Glauber dynamics of the hard-core gas on the square–octagon lattice

Every site of the square–octagon lattice (each site has 2 square bonds and 1 linking bond) has a particle (●) or none (○). A configuration's weight has a factor 0 per bond with both ends occupied and 1/3 per particle. At rate 1 each site is redrawn given the rest. Bound the generator's least nonzero decay rate Δ, for all large periodic systems whose sides are multiples of 6 cells.

All bounds and ranges are rounded outwards (lower limits down, upper ones up). The percentage width comes from the printed bounds.

Dobrushin's bound. A one-site difference between two coupled copies heals at rate 1. It spreads to a neighbour no faster than its influence, the total variation by which it changes that neighbour's law. So Δ ≥ 1 − Σ influence. Throughout, outside neighbours are treated as independent, even if shared or adjacent, which only adds cases. A site's law, as one neighbour (the partner) changes, with one row for each value of its odds:
other neighbours | odds ●:○ without the partner | P(●) if the partner is ●, ○ | influence
square bond:
square ●, linking ● | 0:1 | 0, 0 | 0
square ○, linking ○ | 1:3 | 0, 1/4 | 1/4
linking bond:
square ●● | 0:1 | 0, 0 | 0
square ○○ | 1:3 | 0, 1/4 | 1/4
Here 1 − (2·1/4 + 1·1/4) gives Δ ≥ 1/4.

Pairs. Minus the generator is a sum H of projectors hₓ = 1 − (conditional average over site x), which commute unless adjacent, so H² ≥ H + Σ{h,h′} over bonds. Also {h,h′} ≥ −c(h + h′), with c the two sites' maximal correlation given the rest. The largest distinct values:
bond | their odds without each other | joint weights | c²
square | 1:3, 1:3 | [[0,1], [1,3]] | 1²/(1·4·1·4) = 1/16
linking | 1:3, 1:3 | [[0,1], [1,3]] | 1²/(1·4·1·4) = 1/16
So the largest c on each bond equals the largest influence, and this gains nothing on Dobrushin.

Clusters. A semidefinite program shares the products in H² among the bonds and the connected sets of k sites, so that each set's Σb{h,h′} + Σah is ≥ 0 for every boundary. Then Δ ≥ 1 − Σa, summed over the sets that contain a site.
k | shapes | boundary cases | Δ ≥ (each a constant) | Δ ≥ (each a depends on the neighbours) | unknowns in the latter | seconds
2 | 2 | 4 | 0.249 | 0.249 | 2 | 0.01
3 | 2 | 16 | 0.343 | 0.343 | 12 | 0.04
4 | 5 | 48 | 0.415 | 0.415 | 34 | 0.08
5 | 6 | 125 | 0.440 | 0.440 | 78 | 0.3
Without the positive products of non-neighbours, k = 5 gives 0.300.

Upper bound. Δ ≤ ⟨H²⟩/⟨H⟩ for any test function. Take Σεₓuₓ, with u = 1, 0 on ●, ○ and ε alternating in sign. With dₓ = hₓuₓ, the ratio is 1 + 2Σ_bonds Re(ε*ε′)⟨dd′⟩/Σ_sites |ε|²⟨d²⟩. Each average lies between its extremes over all boundary conditions of a surrounding patch:
patch | ⟨d²⟩ | ⟨dd′⟩ square | ⟨dd′⟩ linking | Δ ≤
6 sites (0.01 s) | 0.092 to 0.165 | 0.015 to 0.0376 | 0.0143 to 0.0376 | 0.732
10 sites (0.02 s) | 0.092 to 0.124 | 0.015 to 0.0233 | 0.0143 to 0.0281 | 0.643
14 sites (0.04 s) | 0.106 to 0.124 | 0.015 to 0.0202 | 0.0168 to 0.0211 | 0.623
20 sites (1 s) | 0.113 to 0.123 | 0.0171 to 0.0202 | 0.0178 to 0.0211 | 0.578
Per cell, the last is 1 + (−8·0.0171 − 4·0.0178)/(4·0.123). So 0.440 ≤ Δ ≤ 0.578, a width of 24% of the upper bound.